Critical couplings of the finite-range well −r ln r in two dimensions, from Birman–Schwinger traces

In the continuum in two dimensions, H = −∇² − g v(r) (ħ = 1, mass ½), with v(r) = −r ln r for r < 1 and v = 0 beyond. Bound states with |m| = 1 appear at couplings g₁ < g₂ < …. Bound the first two from the sums Tₙ = Σⱼ gⱼ⁻ⁿ, then repeat for |m| = 2 and for |m| = 3.

Bounds are rounded outwards (lower ones down, upper ones up). Percentages come from the printed numbers.

At zero energy the radial function is r f, with f″ + 3f′/r = −g v f and f(0) = 1. It joins 1/r at r = 1 when the Jost function D(g) = f(1) + f′(1)/2 vanishes. In f = Σ(−g)ⁿfₙ, with f₀ = 1, the step from v fₙ to fₙ₊₁ turns r^p into r^(p+2)/((p + 2)(p + 4)). Logarithms follow by differentiating in p. With D = Σ(−g)ⁿdₙ, so that dₙ₊₁ = ∫₀¹ r v fₙ dr/2:

v f₀ = −r ln(r)
f₁ = 8r³/225 − r³ ln(r)/15
d₁ = 1/18 ≈ 0.05555556
v f₁ = −8r⁴ ln(r)/225 + r⁴ ln²(r)/15
f₂ = 409r⁶/1036800 − 67r⁶ ln(r)/43200 + r⁶ ln²(r)/720
d₂ = 1/2025 + 1/3240 = 13/16200 ≈ 0.0008024691
d₃ = 97/18662400, d₄ ≈ 1.899124×10⁻⁸, d₅ ≈ 4.445537×10⁻¹¹, d₆ ≈ 7.228793×10⁻¹⁴

Decimals are shown rounded, and later steps use unrounded values. D is the determinant Π(1 − g/gⱼ) of a positive kernel, so T₁ = d₁, T₂ = d₁T₁ − 2d₂, and so on by Newton's identities:

T₂ = 1/324 − 13/8100 = 1/675 ≈ 0.001481481
T₃ = 1/12150 − 13/291600 + 97/6220800 = 199/3732480 ≈ 0.00005331576
T₄ = 199/67184640 − 13/10935000 + 97/335923200 − 166051/2185889587200 ≈ 1.985935×10⁻⁶
T₅ ≈ 7.441285×10⁻⁸, T₆ ≈ 2.791411×10⁻⁹

Positivity means Tₙ^(−1/n) < g₁ < Tₙ₋₁/Tₙ. By Bonferroni's inequalities, the first zero of D cut off at order n is a lower bound for odd n and an upper one for even n. A validated node count gives 26.6502456 < g₁ < 26.6502457, and brackets give each printed bound's relative error, from the middle of that interval.

n | Tₙ^(−1/n) | Tₙ₋₁/Tₙ | zero at order n
1 | 18.0 (32%) | none | 18.0 (32%)
2 | 25.98 (2.5%) | 37.5 (41%) | none
3 | 26.569 (0.30%) | 27.8 (4.3%) | 26.27 (1.4%)
4 | 26.638 (0.046%) | 26.85 (0.75%) | 26.676 (0.097%)
5 | 26.6483 (0.0073%) | 26.689 (0.15%) | 26.6491 (0.0043%)
6 | 26.64992 (0.0012%) | 26.6578 (0.028%) | 26.650282 (0.00014%)

Four traces also define a 2×2 Ritz problem, (T₁ − gT₂)(T₃ − gT₄) = (T₂ − gT₃)², or g² − 314.8327g + 7706.226 = 0. Its roots G₁ ≈ 26.7501 and G₂ ≈ 288.08 give g₁ ≤ 26.751, 2.0 times closer than T₃/T₄, and g₂ ≤ 289. Taking G₂⁻⁴ ≈ 1.45×10⁻¹⁰ out of T₄ raises that trace's bound from 26.63843 to g₁ ≥ 26.63892, which removes 4.1% of its error. Taking G₁⁻² ≈ 0.0013975 out of T₂ gives g₂ ≥ 109, which is 17% below the node count's g₂ ≈ 130.85.

For |m| = 2, the divisor is (p + 2)(p + 6) and D = f(1) + f′(1)/4:
v f₀ = −r ln(r)
f₁ = 10r³/441 − r³ ln(r)/21
d₁ = 1/36 ≈ 0.02777778
v f₁ = −10r⁴ ln(r)/441 + r⁴ ln²(r)/21
f₂ = 743r⁶/3969000 − 53r⁶ ln(r)/66150 + r⁶ ln²(r)/1260
d₂ = 5/31752 + 1/9072 = 17/63504 ≈ 0.0002676997
d₃ = 187/142884000, d₄ ≈ 3.862034×10⁻⁹
T₂ = 1/1296 − 17/31752 = 5/21168 ≈ 0.0002362056
T₃ = 5/762048 − 17/2286144 + 187/47628000 = 109/35721000 ≈ 3.051426×10⁻⁶
T₄ ≈ 8.476184×10⁻⁸ − 6.323216×10⁻⁸ + 3.635428×10⁻⁸ − 1.544814×10⁻⁸ ≈ 4.243582×10⁻⁸
Then g² − 642.9313g + 40664.98 = 0, so 69.67 ≤ g₁ ≤ 71.2 and, from T₂, 161 ≤ g₂ ≤ 572.

For |m| = 3, the divisor is (p + 2)(p + 8) and D = f(1) + f′(1)/6:
v f₀ = −r ln(r)
f₁ = 4r³/243 − r³ ln(r)/27
d₁ = 1/54 ≈ 0.01851852
v f₁ = −4r⁴ ln(r)/243 + r⁴ ln²(r)/27
f₂ = 5r⁶/46656 − 17r⁶ ln(r)/34992 + r⁶ ln²(r)/1944
d₂ = 1/13122 + 1/17496 = 7/52488 ≈ 0.0001333638
d₃ = 319/612220032, d₄ ≈ 1.283374×10⁻⁹
T₂ = 1/2916 − 7/26244 = 1/13122 ≈ 0.00007620790
T₃ = 1/708588 − 7/2834352 + 319/204073344 = 103/204073344 ≈ 5.047205×10⁻⁷
T₄ ≈ 9.3466759×10⁻⁹ − 1.01633757×10⁻⁸ + 9.6491573×10⁻⁹ − 5.1334969×10⁻⁹ ≈ 3.698961×10⁻⁹
Then g² − 1106.396g + 130364.5 = 0, so 128.2 ≤ g₁ ≤ 134.1 and, from T₃, 223 ≤ g₂ ≤ 973.

In these two cases node counts give g₁ ≈ 69.898 and 129.34, and g₂ ≈ 210.46 and 305.91, so g₂/g₁ goes from 4.91 to 3.01 and 2.37. Bargmann's 1/T₁ now falls short of g₁ by 48% and 58%, and T₂^(−1/2) by 6.9% and 11%. These intervals don't order the second |m| = 1 level and the first |m| = 3 level, which the node count puts at g ≈ 130.85 and 129.34.